Two-sided bounds on the π ionization energies of 1,3,2-diazaborole

1,3,2-Diazaborole, C₂H₅BN₂, is the planar ring NH–BH–NH–CH–CH, numbered 1 to 5 in that order. The ring atoms lie on a circle in the yz plane, with z pointing from its centre to B2 and numbers increasing from +z towards +y, and outside bonds are radial. Its bonds, and their symmetric copies, are N1–B2 = 1.43, N3–C4 = 1.39, C4–C5 = 1.37, N–H = 1.01, B–H = 1.19 and C–H = 1.09 Å. Ĥ is the Coulomb Hamiltonian of 6 π electrons (30 more are frozen) in 5 orbitals: π₁² π₂² π₃² of Hartree–Fock (RHF) in cc-pVDZ, and the 2 virtual π combinations closest to the STO-3G space. Its rounded integrals define a finite-basis problem, not the continuum one. Energies are in eV, with totals counted from E(RHF) = −212.302 Eh. The Fock levels are π₁ −14.86 (27% each on N1 and N3), π₂ −11.16 (44% each on N1 and N3), π₃ −7.58 (32% each on C4 and C5), π₄ 8.92 (44% each on C4 and C5) and π₅ 9.39 (74% on B2). Percentages are uncertified weights of orbitals on atoms and, below, of vectors in excitations i → a of the RHF determinant (only the largest are listed).

ψ is the lowest of 28 ¹A₁ states (in C₂v). Bound the vertical ionization energies I₁ ≤ I₂ ≤ …, counted within each symmetry, to ²B₁ and ²A₂ states of C₂H₅BN₂⁺ in the same orbitals, with trial spaces of up to n + 1 holes and n particles (1h, 2h1p, …) and sharp floors under higher levels. Bounds are rounded outwards. Widths are taken from the printed bounds; other table entries, intermediate steps and diagnostics use unrounded values.

As exceptions, the intervals for I + ε and comparisons between bounds come from the printed numbers. In the tables, the Ritz value θ₁ is an upper bound, and so is rounded up.

A converged Temple bound fixes ψ's energy at −0.9657. Counted from there, Ritz values θ_j are upper bounds on I_j. Let W be the Gram matrix of their residuals, with W₁₁ = σ₁². Let β_m be level m + 1, rounded down after an untimed diagonalization and proved by a Cholesky factorization, so that I_(m+1) ≥ β_m. If θ_m < β_m, the eigenvalues of the m×m matrix θ_j δ_jk − W_jk/√((β_m − θ_j)(β_m − θ_k)) are lower bounds on I₁ to I_m (Lehmann; Temple for m = 1).

²B₁ has 39 states, beginning with 95% π₃ hole, 76% π₁ hole, 66% π₃² → π₅ and 62% π₂ π₃ → π₄, and β₁ = 13.57, β₂ = 16.47 and β₃ = 18.62. The bare π₃ hole has θ = 7.577 + 0.966, and 35% of its variance is from 2h1p terms; its largest part is 18% π₁ π₂ → π₄. At 2h1p, θ₁ = 8.194, θ₂ = 14.435, W₁₁ = 11.92, W₂₂ = 16.77 and |W₁₂| = 1.127. Temple gives I₁ ≥ 8.194 − 11.92/(13.57 − 8.194) ≈ 5.97. For m = 2 the diagonal is 8.194 − 11.92/8.276 = 6.75 and 14.435 − 16.77/2.035 = 6.19, and the coupling 1.127/√(8.276×2.035) = 0.275, so I₁ ≥ 6.08 and I₂ ≥ 6.86.
space | size | ms | θ₁ | σ₁ | I₁ ≥ (m = 1) | I₁ ≥ (m = 2) | I₁ ≥ (m = 3) | I₂ without β₁
1h | 2 | 0.4 | 8.55 | 4.11 | 5.17 | −30.83 | – | [6.55, 15.83]
2h1p | 11 | 0.5 | 8.20 | 3.45 | 5.97 | 6.08 | −2.94 | [7.63, 14.44]
3h2p | 28 | 0.8 | 7.765 | 0.884 | 7.629 | 7.674 | 7.671 | [12.96, 13.64]
4h3p | 37 | 0.8 | 7.747 | 0.350 | 7.724 | 7.731 | 7.734 | [13.488, 13.586]
At 4h3p, m = 3 is 1.8 times as tight as Temple. At 1h, m = 2 is 12 times looser than Temple.

²A₂ has 36 states, beginning with 90% π₂ hole, 88% π₃² → π₄, 76% π₂ π₃ → π₅ and 55% π₂ π₃ → π₅, and β₁ = 14.89, β₂ = 20.49 and β₃ = 21.81. The bare π₂ hole has θ = 11.164 + 0.966, and 48% of its variance is from 2h1p terms; its largest part is 22% π₂ π₃² → π₄². At 2h1p, Temple gives I₁ ≥ 11.164 − 4.323²/(14.89 − 11.164) ≈ 6.14.
space | size | ms | θ₁ | σ₁ | I₁ ≥ (m = 1) | I₁ ≥ (m = 2) | I₁ ≥ (m = 3)
1h | 1 | 0.4 | 12.13 | 5.85 | −0.29 | – | –
2h1p | 10 | 0.6 | 11.17 | 4.32 | 6.14 | 9.11 | –
3h2p | 26 | 0.5 | 10.37 | 1.54 | 9.84 | 10.12 | 10.14
4h3p | 35 | 0.5 | 10.312 | 0.740 | 10.191 | 10.257 | 10.261
At 2h1p, m = 2 is 2.4 times as tight as Temple.

The best bounds, including those from β, compare with Koopmans' theorem (ε is the Fock level, as rounded) as follows, for the distinct tabulated levels enclosed to within 2 eV:
state | largest part | I | width/I | Koopmans' −ε | I + ε
1 ²B₁ | 95% π₃ hole | [7.734, 7.747] | 0.17% | 7.58 | [0.154, 0.167]
1 ²A₂ | 90% π₂ hole | [10.261, 10.312] | 0.50% | 11.16 | [−0.899, −0.848]
2 ²B₁ | 76% π₁ hole | [13.57, 13.586] | 0.12% | 14.86 | [−1.290, −1.274]